Building a superpotential for a spiked oscillator, one function at a time

In the continuum in three dimensions, H = −∇² + V(r) (ħ = 1, mass ½), with V(r) = r² + 0.1/√r. Bound the lowest level E with ℓ = 0 and with ℓ = 1 by factorizing H. Errors are relative to the kinetic energy.

Bounds are rounded outwards (lower ones down, upper ones up). Errors come from the printed numbers, unless stated otherwise; those marked "under" are worst cases, rounded up.

For ℓ = 0 and any φ(r), let A = d/dr − 1/r + φ. On reduced radial functions H = A†A + L, where L = V + φ′ + 2φ/r − φ², so E ≥ inf L (Barta), as A†A ≥ 0. If the solution of Au = 0 has a finite norm and energy, it gives the upper bound ⟨L⟩. Maximizing inf L is a convex problem. Of 34 candidate terms, each step adds the one that does best and can be rounded and proved in interval arithmetic, with near ties going to the shorter formula. A few of the others, picked by rank, are compared with it, using unrounded and uncertified optima. The tables give each step's bounds, L at a few radii, and the time to round and prove the lower bound. Errors are measured from the middle of the node count's interval.

1. Alone, r leaves an error of 0.81%. Using r/√(25 + r²) instead would make it 5.7 times as large, and using r/(25 + r²) instead would make it 10 times as large. With φ = 0.993r, L = 0.1/√r + 2.979 + 0.013951r² ≥ 3.09, tightest at r ≈ 1.3. Here u = r exp(−0.4965r²).
2. Adding r e^(−2r) removes 86% of the error. That gain would be 98% as large with r/(0.25 + r²), under 1% with a constant and under 1% with 1/r. With φ = 0.995r − 0.051r e^(−2r), L = 0.1/√r + 2.985 + 0.009975r² − 0.153e^(−2r) + 0.102r e^(−2r) + 0.10149r²e^(−2r) − 0.002601r²e^(−4r) ≥ 3.1004, tightest at r ≈ 1.5. Here u = r exp(−0.4975r² − 0.01275e^(−2r) − 0.0255r e^(−2r)).
3. Adding r/√(0.04 + r²) removes 68% of the error. That gain would be 54% as large with r e^(−0.25r²), under 1% with a constant and under 1% with 1/r. With φ = r − 0.017r e^(−2r) − 0.00995r/√(0.04 + r²), L = 0.1/√r + 3 − 0.02985/√(0.04 + r²) + 0.0199r²/√(0.04 + r²) − 0.0000990025r²/(0.04 + r²) + 0.00995r²/(0.04 + r²)^(3/2) − 0.051e^(−2r) + 0.034r e^(−2r) + 0.034r²e^(−2r) − 0.0003383r²e^(−2r)/√(0.04 + r²) − 0.000289r²e^(−4r) ≥ 3.10159, tightest at r ≈ 0.49 and 1.4.
4. Adding r/√(25 + r²) removes 44% of the error. That gain would be 65% as large with r/(25 + r²). With φ = r − 0.003r e^(−2r) − 0.01415r/√(0.04 + r²) + 0.01166r/√(25 + r²), φ′ = 1 + 0.003(2r − 1)e^(−2r) − 0.07075/(1 + 25r²)^(3/2) + 0.2915/(25 + r²)^(3/2) and L ≥ 3.10183, tightest at r ≈ 0.30 and 1.3.
5. Adding r/(0.25 + r²) removes 52% of the error. That gain would be 98% as large with √r. With φ = r − 0.01r e^(−2r) − 0.0148r/√(0.04 + r²) + 0.0119r/√(25 + r²) + 0.00185r/(0.25 + r²), φ′ = 1 + 0.01(2r − 1)e^(−2r) − 0.074/(1 + 25r²)^(3/2) + 0.2975/(25 + r²)^(3/2) − 0.0074(1 + 2r)(2r − 1)/(1 + 4r²)² and L ≥ 3.10199, tightest at r ≈ 0.85 and 1.7.

A validated node count gives 3.10213894 < E < 3.10213895, with a kinetic energy near 1.49.
step | lower | error | upper | error | L(0.2) | L(0.64) | L(1.1) | L(1.6) | L(3) | time
1 | 3.09 | 0.81% | 3.102172 | 0.0022% | 3.203 | 3.110 | 3.091 | 3.094 | 3.162 | 7 ms
2 | 3.1004 | 0.12% | 3.1021401 | 0.000078% | 3.1228 | 3.1012 | 3.1015 | 3.1006 | 3.1352 | 30 ms
3 | 3.10159 | 0.037% | 3.10213915 | 0.000014% | 3.10967 | 3.10174 | 3.10171 | 3.10178 | 3.11145 | 70 ms
4 | 3.10183 | 0.021% | 3.102139007 | 4.2×10⁻⁶% | 3.10417 | 3.10230 | 3.10187 | 3.10192 | 3.10258 | 0.1 s
5 | 3.10199 | 0.010% | 3.102138993 | 3.2×10⁻⁶% | 3.10379 | 3.10205 | 3.10201 | 3.10200 | 3.10238 | 0.2 s

Refitting without one term multiplies the final unrounded error by 260 (r), 2.4 (r e^(−2r)), 10 (r/√(0.04 + r²)), 3.7 (r/√(25 + r²)) and 2.2 (r/(0.25 + r²)). At step 2 the dual optimum (uncertified), the lowest-energy distribution that these terms can't rule out, puts probabilities 0.30 and 0.70 at r ≈ 0.515 and 1.43. Its ⟨r⟩ ≈ 1.16 and ⟨V⟩ ≈ 1.61 compare with the true 1.13 and 1.61.

For ℓ = 1, L = V + φ′ + 4φ/r − φ².

1. Alone, r leaves an error of 0.23%. Using r/√(25 + r²) instead would make it 17 times as large, and using r/(25 + r²) instead would make it 32 times as large. With φ = 0.996r, L = 0.1/√r + 4.98 + 0.007984r² ≥ 5.0794, tightest at r ≈ 1.6. Here u = r² exp(−0.498r²).
2. Adding r/(1 + r²) removes 92% of the error. That gain would be 95% as large with r e^(−r). With φ = 0.9993r − 0.013r/(1 + r²), L = 0.1/√r + 4.9965 + 0.00139951r² − 0.065/(1 + r²) + 0.0259818r²/(1 + r²) + 0.025831r²/(1 + r²)² ≥ 5.08472, tightest at r ≈ 1.2 and 2.0. Here u = r² (1 + r²)^(0.0065) exp(−0.49965r²).
3. Adding r e^(−4r²) removes 57% of the error. That gain would be 77% as large with r/(0.25 + r²). With φ = 0.99944r − 0.01383r/(1 + r²) − 0.009r e^(−4r²), L = 0.1/√r + 4.9972 + 0.0011196864r² − 0.06915/(1 + r²) + 0.0276445104r²/(1 + r²) + 0.0274687311r²/(1 + r²)² − 0.045e^(−4r²) + 0.08998992r²e^(−4r²) − 0.00024894r²e^(−4r²)/(1 + r²) − 0.000081r²e^(−8r²) ≥ 5.08498, tightest at r ≈ 1.2 and 2.4.

A validated node count gives 5.08517784 < E < 5.08517785, with a kinetic energy near 2.49.
step | lower | error | upper | error | L(0.5) | L(1) | L(1.5) | L(2) | L(3) | time
1 | 5.0794 | 0.23% | 5.0851853 | 0.00030% | 5.1234 | 5.0880 | 5.0796 | 5.0826 | 5.1096 | 9 ms
2 | 5.08472 | 0.018% | 5.08517814 | 0.000012% | 5.0956 | 5.08485 | 5.08479 | 5.08473 | 5.08604 | 30 ms
3 | 5.08498 | 0.0079% | 5.085177862 | under 9×10⁻⁷% | 5.08521 | 5.08526 | 5.08510 | 5.08507 | 5.08545 | 80 ms

At step 3 the dual optimum (uncertified), the lowest-energy distribution that these terms can't rule out, puts probabilities 0.019, 0.734 and 0.247 at r ≈ 0.501, 1.23 and 2.38. Its ⟨r⟩ ≈ 1.50 and ⟨V⟩ ≈ 2.60 compare with the true 1.51 and 2.60.

These factorizations alone put the excitation energy between 1.98284 and 1.98319.